The order of the low levels of BeLiHe⁷⁺ (line with spacings R and 3R/2, R = 0.8 bohr)

Two electrons move in the continuum around fixed nuclei: Li, Be and He lie on a line in that order, with spacings R and 3R/2, where R = 0.8. In atomic units Ĥ = h₁ + h₂ + 1/r₁₂, with h = −∇²/2 − 3/r_Li − 4/r_Be − 2/r_He. Energies omit the nuclear repulsion, 12/0.8 + 8/1.2 + 6/2 ≈ 24.667. The point group is C∞v, of whose rotations about the z axis only multiples of 45° are used to sort the states. Levels are numbered 1¹Σ⁺, 2¹Σ⁺, … in each sector. How much of their order can be proved?

Bounds are rounded outwards (lower ones down, upper ones up). Gaps come from the printed numbers.

The states of h below −2.93 are counted by the eigenvalues above 1 of its Birman–Schwinger kernel. Expanding that in 1518 Sturmians, with a bound on the rest, shows that eigenvalue number 16 is at most 0.958, so there are only 15: 7×σ + 3×π + δ. Gaussian orbitals |i⟩ approximate those, and 2×π + 4×σ more allow for correlation. Bounds on their residuals prove h ≥ Σ eᵢ|i⟩⟨i| − 2.93(1 − P), where P projects on all 23. These are the main ones used below, with their radius about the centre of charge, their mean inverse distance from each kind of centre (which shows where they sit) and their e:

orbital | √⟨r²⟩ | ⟨1/r_Li⟩ | ⟨1/r_Be⟩ | ⟨1/r_He⟩ | e
1σ | 0.466 | 1.53 | 3.79 | 0.78 | −13.627
2σ | 0.875 | 2.98 | 1.69 | 0.62 | −9.436
3σ | 1.20 | 0.69 | 1.16 | 2.05 | −6.759
1π | 0.986 | 1.07 | 1.31 | 0.68 | −6.146
4σ | 1.4 | 0.91 | 0.99 | 0.83 | −4.814
2π | 1.4 | 0.84 | 0.83 | 0.77 | −4.153
5σ | 1.7 | 1.02 | 0.93 | 0.57 | −4.010

Without repulsion a configuration has its bare energy, the sum of its e. A state with an electron outside P is only known to lie above −13.627 − 2.93 = −16.557, a ceiling on every bound from these orbitals. Bazley's projection restores part of the repulsion: by Cauchy–Schwarz, 1/r₁₂ is at least the operator that is (Q r₁₂ Q)⁻¹ on a set Q of configurations and 0 elsewhere, so that replacement lowers every level. Here Q holds all 529 products, and the true Ĥ in the same space gives upper bounds (16 s). Each gap is relative to the level's distance below the one-electron ion at −13.625.

level | leading configuration (uncertified) | its bare energy | lower | upper | gap
1¹Σ⁺ | (1σ)² 97% | −13.627 − 13.627 = −27.254 | −25.212 | −25.034 | 1.6%
1³Σ⁺ | 1σ 2σ over 99% | −13.627 − 9.436 = −23.063 | −21.916 | −21.893 | 0.28%
2¹Σ⁺ | 1σ 2σ 96% | −13.627 − 9.436 = −23.063 | −21.449 | −21.313 | 1.8%
2³Σ⁺ | 1σ 3σ 99% | −13.627 − 6.759 = −20.386 | −19.532 | −19.511 | 0.36%
3¹Σ⁺ | 1σ 3σ 96% | −13.627 − 6.759 = −20.386 | −19.425 | −19.363 | 1.1%
1³Π | 1σ 1π 99% | −13.627 − 6.146 = −19.773 | −18.709 | −18.678 | 0.61%
1¹Π | 1σ 1π 97% | −13.627 − 6.146 = −19.773 | −18.569 | −18.489 | 1.6%
3³Σ⁺ | 1σ 4σ 99% | −13.627 − 4.814 = −18.441 | −17.634 | −17.599 | 0.88%
4¹Σ⁺ | 1σ 4σ 91% | −13.627 − 4.814 = −18.441 | −17.595 | −17.539 | 1.4%
5¹Σ⁺ | (2σ)² 86% | −9.436 − 9.436 = −18.872 | −17.310 | −17.146 | 4.7%
2³Π | 1σ 2π 99% | −13.627 − 4.153 = −17.780 | −17.034 | −16.984 | 1.5%
2¹Π | 1σ 2π 99% | −13.627 − 4.153 = −17.780 | −17.026 | −16.970 | 1.7%
4³Σ⁺ | 1σ 5σ 96% | −13.627 − 4.010 = −17.637 | −16.903 | −16.858 | 1.4%

The same calculation puts every other level at −16.840 or above, so exactly 5·1 + 2·2 + 4·3 + 2·6 = 33 states lie lower, counting each level's spin and spatial degeneracy. The proved order is 1¹Σ⁺ < 1³Σ⁺ < 2¹Σ⁺ < 2³Σ⁺ < 3¹Σ⁺ < 1³Π < 1¹Π < 3³Σ⁺ < 4¹Σ⁺ < 5¹Σ⁺ < {2³Π, 2¹Π} < 4³Σ⁺, with overlapping enclosures in braces. Repulsion puts 4¹Σ⁺ below 5¹Σ⁺, although 1σ 4σ starts 0.431 above (2σ)².

Separate Temple–Lehmann bounds with correlated Gaussians narrow 1¹Σ⁺ to [−25.0444631, −25.0444085], 1³Σ⁺ to [−21.895195, −21.894972], 2¹Σ⁺ to [−21.32455, −21.32414], 3¹Σ⁺ to [−19.3716, −19.3703] and 1³Π to [−18.682994, −18.682025].

Where one configuration makes up at least half of both a triplet and a singlet of the same symmetry, the best of these enclosures test Hund's rule. The means are those of the pure configuration in each spin:

configuration | levels | ⟨r₁₂⟩ | ⟨1/r₁₂⟩ | singlet − triplet | lower level
1σ 2σ | 1³Σ⁺, 2¹Σ⁺ | 0.959, 0.756 | 1.19, 1.82 | [0.570422, 0.571055] | triplet
1σ 3σ | 2³Σ⁺, 3¹Σ⁺ | 1.28, 1.26 | 0.893, 1.06 | [0.1394, 0.1617] | triplet
1σ 1π | 1³Π, 1¹Π | 1.04, 0.943 | 1.13, 1.38 | [0.113025, 0.193994] | triplet
1σ 4σ | 3³Σ⁺, 4¹Σ⁺ | 1.35, 1.34 | 0.858, 0.960 | [0.004, 0.095] | triplet
1σ 2π | 2³Π, 2¹Π | 1.43, 1.43 | 0.812, 0.840 | [−0.042, 0.064] | undecided